An electron and a repulsive charge in a spherical cavity with a harmonic potential: hypervirial bounds

In effective atomic units, H = −½∇² + 1/r + 0.03125r² acts in the 3D continuum region r < 2, with ψ = 0 at r = 2. Use moments of the density to locate E, the second level with ℓ = 0, and its force on the wall at r = R = 2, meaning −∂E/∂R at fixed potential. Levels are counted within that sector.

Bounds, including intermediate ones, are rounded outwards (lower ones down, upper ones up). Gaps come from the printed numbers.

With r = 2x and e = 8E, u = r × (radial function) obeys −u″ + Qu = eu, where Q = 4/x + x². Let ∫u² dx = 1 and w = u′(1)². For g(0) = 0, the commutator with g∂ + ∂g gives ⟨Dg⟩ = g(1)w, where Dg = ½g‴ + 2(e − Q)g′ − Q′g. So
  g = x: w = 2e − 4⟨1/x⟩ − 4⟨x²⟩
  g = x²: w = 4e⟨x⟩ − 12 − 6⟨x³⟩
  g = x³: w = 6e⟨x²⟩ + 3 − 20⟨x⟩ − 8⟨x⁴⟩
  g = x⁴: w = 8e⟨x³⟩ + 12⟨x⟩ − 28⟨x²⟩ − 10⟨x⁵⟩
  g = x⁵: w = 10e⟨x⁴⟩ + 30⟨x²⟩ − 36⟨x³⟩ − 12⟨x⁶⟩
  g = x⁶: w = 12e⟨x⁵⟩ + 60⟨x³⟩ − 44⟨x⁴⟩ − 14⟨x⁷⟩
  g = x⁷: w = 14e⟨x⁶⟩ + 105⟨x⁴⟩ − 52⟨x⁵⟩ − 16⟨x⁸⟩
  g = x⁸: w = 16e⟨x⁷⟩ + 168⟨x⁵⟩ − 60⟨x⁶⟩ − 18⟨x⁹⟩
If Dg > 0 inside and g(1) ≤ 0, the two sides have opposite signs, so no level has that e. Dg is linear in e, so checking two energies excludes all between. The windows below are placed knowing the levels, from local-energy bounds.

g = −x − 5x² − 61x³ + 422x⁴ − 822x⁵ + 651x⁶ − 184x⁷ has g(1) = 0 and
  x·Dg = e(−2x − 20x² − 366x³ + 3376x⁴ − 8220x⁵ + 7812x⁶ − 2576x⁷) + 4 − 123x + 6284x² − 36472x³ + 68682x⁴ − 47476x⁵ + 5348x⁶ + 9864x⁷ − 9114x⁸ + 2944x⁹.
At e = 29 that is 4 − 181x + 5704x² − 47086x³ + 166586x⁴ − 285856x⁵ + 231896x⁶ − 64840x⁷ − 9114x⁸ + 2944x⁹, which stays above 0.64 on 0 < x < 1, coming closest near x = 0.31.
At e = 32 that is 4 − 187x + 5644x² − 48184x³ + 176714x⁴ − 310516x⁵ + 255332x⁶ − 72568x⁷ − 9114x⁸ + 2944x⁹, which stays above 1.1 on 0 < x < 1, coming closest near x = 0.28.
This excludes 29 ≤ e ≤ 32.

g = −3x² − 3x³ + x⁴ + 262x⁵ − 889x⁶ + 1188x⁷ − 724x⁸ + 168x⁹ has g(1) = 0 and
  x·Dg = e(−12x² − 18x³ + 8x⁴ + 2620x⁵ − 10668x⁶ + 16632x⁷ − 11584x⁸ + 3024x⁹) + 27x + 72x² + 7832x³ − 62754x⁴ + 163880x⁵ − 183418x⁶ + 82632x⁷ + 1022x⁸ − 19008x⁹ + 13032x¹⁰ − 3360x¹¹.
At e = 37 that is 27x − 372x² + 7166x³ − 62458x⁴ + 260820x⁵ − 578134x⁶ + 698016x⁷ − 427586x⁸ + 92880x⁹ + 13032x¹⁰ − 3360x¹¹, which stays above 3.3x on 0 < x < 1, coming closest near x = 0.31.
At e = 39 that is 27x − 396x² + 7130x³ − 62442x⁴ + 266060x⁵ − 599470x⁶ + 731280x⁷ − 450754x⁸ + 98928x⁹ + 13032x¹⁰ − 3360x¹¹, which stays above 0.46x on 0 < x < 1, coming closest near x = 0.72.
This excludes 37 ≤ e ≤ 39.

Local-energy bounds show that the second level is the only one between e = 39 and 77, with the next Δ ≈ 51.1 higher. For each degree of g, linear programs extend chains of excluded windows inwards from those two values until the steps become small, each aimed part of the way to the known level and checked exactly. On what is left, any g with g(1) = 1 puts w between the extremes of Dg.
degree | new windows | e ≥ | e ≤ | gap/Δ | w ≥ | w ≤ | seconds
4 | 0 | 39 | 77 | 0.74 | – | – | 0.04
6 | 0 | 39 | 77 | 0.74 | – | – | 0.06
8 | 0 | 39 | 77 | 0.74 | – | – | 0.08
10 | 3 | 44 | 77 | 0.65 | – | – | 0.2
12 | 15 | 48.0 | 52.3 | 0.084 | 76 | 92 | 0.5
14 | 19 | 50.5 | 51.9 | 0.027 | 85.7 | 91.1 | 0.8
16 | 16 | 50.94 | 51.82 | 0.017 | 87.4 | 90.9 | 0.9
The best of these give 6.36 ≤ E ≤ 6.48, and the force w/(2R³) = w/16 lies between 5.46 and 5.69.

The eigenfunction has e ≈ 51.79, ⟨1/x⟩ ≈ 2.883, ⟨x⟩ ≈ 0.5027 and ⟨x²⟩ ≈ 0.3193 (uncertified), so the first relation reads w ≈ 103.58 − 11.53 − 1.28 ≈ 90.8.